Bounds on the lowest ²Σu⁺ and ⁴Σu⁺ levels of Li₄⁹⁺ (line, R = 0.8 bohr)

Three electrons move in the continuum around fixed nuclei: Li(1), Li(2), Li(3) and Li(4) lie on a line in that order, with spacing R, where R = 0.8. In atomic units Ĥ = h₁ + h₂ + h₃ + 1/r₁₂ + 1/r₁₃ + 1/r₂₃, with h = −∇²/2 − 3/r_Li(1) − 3/r_Li(2) − 3/r_Li(3) − 3/r_Li(4). Energies omit the nuclear repulsion, 3·9/0.8 + 2·9/1.6 + 9/2.4 = 48.75. The point group is D∞h, of whose rotations about the z axis only multiples of 45° are used to sort the states. In each of the sectors ²Σu⁺ (transforming like z) and ⁴Σu⁺, the levels are E₀ ≤ E₁ ≤ …, with each multiplet counted once. Enclose E₀.

Bounds are rounded outwards (lower ones and ρ down, upper ones up). Percentage gaps come from the printed numbers.

The simplest bound unites the centres. With the hydrogen-like g_A = −∇²/2 − 12/r_A, h = (1/4)g_Li(1) + (1/4)g_Li(2) + (1/4)g_Li(3) + (1/4)g_Li(4), so dropping the repulsion and filling each g's shells gives at least −162 for doublets (1s² 2s) and −108 for quartets (1s 2s 2p). The states of h below −3.5 are counted by the eigenvalues above 1 of its Birman–Schwinger kernel. Expanding that in 2024 Sturmians, with a bound on the rest, shows that eigenvalue number 27 is at most 0.972, so there are only 26: 6×σg + 4×σu + 3×πu + 2×πg + δg + δu + φu. Gaussian orbitals |i⟩ approximate those, and 2×σg + πg more allow for correlation. Bounds on their residuals prove h ≥ Σ eᵢ|i⟩⟨i| − 3.5(1 − P), where P projects on all 30. These are the main ones used below, with their radius about the centre of charge, their mean inverse distance from each kind of centre (which shows where they sit) and their e:

orbital | √⟨r²⟩ | ⟨1/r_Li(1)⟩ | ⟨1/r_Li(2)⟩ | e
1σg | 0.637 | 0.98 | 2.26 | −14.599
1σu | 0.915 | 1.35 | 1.79 | −12.787
2σg | 1.19 | 1.76 | 1.15 | −10.627
2σu | 1.16 | 1.54 | 1.59 | −9.090
1πu | 0.98 | 0.78 | 1.20 | −8.167
3σg | 1.3 | 0.69 | 1.01 | −6.612
1πg | 1.3 | 0.85 | 0.95 | −6.599
1δg | 1.4 | 0.61 | 0.79 | −5.272
4σg | 1.9 | 0.81 | 0.82 | −5.062

Without repulsion a configuration has its bare energy, the sum of its e. Bazley's projection restores part of the repulsion: by Cauchy–Schwarz, 1/r₁₂ is at least the operator that is (Q r₁₂ Q)⁻¹ on a set Q of orbital pairs and 0 elsewhere. One use of it is to split Ĥ into pairs, as half the sum of hᵢ + hⱼ + 2/rᵢⱼ. Each term is then above −25.661 (³Σu⁺) as a triplet and −26.485 (¹Σg⁺) as a singlet. That gives (3/4)(−25.661 − 26.485) ≥ −39.110 for doublets, which have on average 3/2 pairs of each kind, and (3/2)(−25.661) ≥ −38.492 for quartets, whose three pairs are all triplets. With the three projected repulsions kept together, a state with an electron outside P is only known to lie above the other two electrons' bound plus that electron's −3.5. That is a ceiling on the bounds, at −27.758 − 3.5 = −31.258 for doublets and −26.502 − 3.5 = −30.002 for quartets. With all pairs in Q, the sectors with the lowest bounds are:

sector | lowest configuration | bare | configurations | E₀ ≥
²Σu⁺ | (1σg)² 1σu | −14.599 − 14.599 − 12.787 = −41.985 | 569 | −38.470
²Σg⁺ | 1σg (1σu)² | −14.599 − 12.787 − 12.787 = −40.173 | 593 | −37.013
²Πu | (1σg)² 1πu | −14.599 − 14.599 − 8.167 = −37.365 | 763 | −34.012
²Πg | (1σg)² 1πg | −14.599 − 14.599 − 6.599 = −35.797 | 763 | −32.831
²Δg | (1σg)² 1δg | −14.599 − 14.599 − 5.272 = −34.470 | 543 | −31.665
⁴Σu⁺ | 1σg 1σu 2σg | −14.599 − 12.787 − 10.627 = −38.013 | 241 | −35.495
⁴Σg⁺ | 1σg 1σu 2σu | −14.599 − 12.787 − 9.090 = −36.476 | 213 | −33.816
⁴Πg | 1σg 1σu 1πu | −14.599 − 12.787 − 8.167 = −35.553 | 353 | −32.873
⁴Πu | 1σg 1σu 1πg | −14.599 − 12.787 − 6.599 = −33.985 | 348 | −31.555
⁴Δu | 1σg 1σu 1δg | −14.599 − 12.787 − 5.272 = −32.658 | 248 | −30.452

The next bare energies in ²Σu⁺ are (1σg)² 2σu at −38.288, 1σg 1σu 2σg at −38.013 and (1σu)² 2σu at −34.664. The next bare energies in ⁴Σu⁺ are 1σg 2σg 2σu at −34.316, 1σg 1σu 3σg at −33.998 and 1σg 1σu 4σg at −32.448. With Q limited to pairs of the lowest orbitals (47 s in all), the ceiling and the first two levels' bounds are:

orbitals | ²Σu⁺ ceiling | E₀ ≥ | E₁ ≥ | ⁴Σu⁺ ceiling | E₀ ≥ | E₁ ≥
2 | −31.398 | −38.801 | −37.216 | −30.088 | −37.216 | −34.318
3 | −31.352 | −38.698 | −36.943 | −30.044 | −35.712 | −33.532
4 | −31.332 | −38.611 | −35.243 | −30.022 | −35.575 | −33.135
7 | −31.303 | −38.573 | −35.222 | −30.020 | −35.571 | −31.999
12 | −31.301 | −38.557 | −35.212 | −30.018 | −35.566 | −31.996
18 | −31.287 | −38.530 | −35.155 | −30.011 | −35.527 | −31.923
26 | −31.281 | −38.515 | −35.134 | −30.009 | −35.515 | −31.895
27 | −31.275 | −38.500 | −35.106 | −30.003 | −35.498 | −31.862
30 | −31.258 | −38.470 | −35.093 | −30.002 | −35.495 | −31.860

For a normalized ψ of K symmetrized correlated Gaussians, λ = ⟨Ĥ⟩ is an upper bound and r = (Ĥ − λ)ψ is the residual. If λ < ρ ≤ E₁, then (Ĥ − E₀)(Ĥ − ρ) ≥ 0, which gives Temple's E₀ ≥ λ − ‖r‖²/(ρ − λ). Even with half its kinetic energy, h is certified to stay above −21. So with T the electrons' kinetic energy and any s > 0, Ĥ + c ≥ (T + s)/2 for c = 63 + s/2. Dividing the product by Ĥ + c discounts the residual's short wavelengths, and gives the weighted bound E₀ ≥ λ − μ(ρ + c)/(ρ − λ) for a certified μ ≥ 2⟨r|(T + s)⁻¹|r⟩. Both norms are rounded up far enough to cover the rounding of λ.

²Σu⁺ has ρ = −35.1, s = 10 and c = 68:

K | λ | ‖r‖² | μ | Temple's bound | weighted bound | seconds
2 | −36.914 | 79.7 | 1.59 | −80.9 | −65.752 | 0.2
4 | −37.456 | 72.2 | 1.10 | −68.2 | −52.817 | 0.5
8 | −37.895 | 61.1 | 0.576 | −59.8 | −44.676 | 1.3
16 | −38.106 | 51.2 | 0.304 | −55.2 | −41.434 | 2.9
32 | −38.218 | 33.9 | 0.117 | −49.1 | −39.453 | 8.0
64 | −38.258 | 20.7 | 0.0349 | −44.82 | −38.622 | 28
128 | −38.2707 | 10.7 | 0.00925 | −41.65 | −38.3667 | 90

In the last row ρ − λ = 3.1707, so the weighted bound subtracts 0.00925·32.9/3.1707 ≤ 0.0960.

⁴Σu⁺ has ρ = −31.86, s = 10 and c = 68:

K | λ | ‖r‖² | μ | Temple's bound | weighted bound | seconds
2 | −34.110 | 83.1 | 1.64 | −71.1 | −60.453 | 0.2
4 | −34.845 | 79.7 | 0.894 | −61.6 | −45.669 | 0.5
8 | −35.172 | 57.8 | 0.394 | −52.7 | −39.472 | 1.1
16 | −35.338 | 40.5 | 0.163 | −47.0 | −37.032 | 2.5
32 | −35.402 | 26.8 | 0.0506 | −42.97 | −35.919 | 7.6
64 | −35.421 | 15.0 | 0.0143 | −39.64 | −35.567 | 25
128 | −35.4266 | 7.73 | 0.00295 | −37.60 | −35.4565 | 100

In the last row ρ − λ = 3.5666, so the weighted bound subtracts 0.00295·36.14/3.5666 ≤ 0.0299.

Here are the lower bounds together. In brackets is each one's gap to the best upper bound, relative to the ionization energy (the ion's ground energy, from a separate trial function, less this level's upper bound: −27.659 + 38.270 = 10.611 for ²Σu⁺) and the mean electron repulsion (2.512 for ⁴Σu⁺).

method | ²Σu⁺ | ⁴Σu⁺
united centres | −162 (1166%) | −108 (2889%)
bare | −41.985 (35%) | −38.013 (103%)
pairs | −39.110 (7.9%) | −38.492 (122%)
Bazley, 30 orbitals | −38.470 (1.9%) | −35.495 (2.7%)
Temple | −41.65 (32%) | −37.60 (87%)
weighted | −38.3667 (0.90%) | −35.4565 (1.2%)
E₀ ∈ | [−38.3667, −38.2707] | [−35.4565, −35.4266]

⁴Σu⁺ − ²Σu⁺ is in [2.8142, 2.9401], and the first row whose bound on ⁴Σu⁺ proves that order is "bare". Adding 48.75 for the centres puts ²Σu⁺ above 10.383, at least 23.883 above separated ground-state Li²⁺ + Li²⁺ + Li²⁺ + Li³⁺ (−9/2 − 9/2 − 9/2 = −13.5). Adding 48.75 for the centres puts ⁴Σu⁺ above 13.293, at least 26.793 above separated ground-state Li²⁺ + Li²⁺ + Li²⁺ + Li³⁺. The lowest doublet is ²Σu⁺, as the same methods give ²Σg⁺ ≥ −37.013, ²Πu ≥ −34.012, ²Πg ≥ −32.831 and at least −31.665 in every other sector. The lowest quartet is ⁴Σu⁺, as the same methods give ⁴Σg⁺ ≥ −33.816, ⁴Πg ≥ −32.873, ⁴Πu ≥ −31.555 and at least −30.452 in every other sector. The last trial functions have these means, which are not bounds (Σ runs over the electrons or their pairs, and equivalent centres are averaged):

state | kinetic energy | r₁₂ | Σ1/rᵢⱼ | Σ1/r_Li(1) | Σ1/r_Li(2)
²Σu⁺ | 14.282 | 1.16 | 3.453 | 3.548 | 5.786
⁴Σu⁺ | 16.995 | 1.45 | 2.512 | 4.184 | 4.971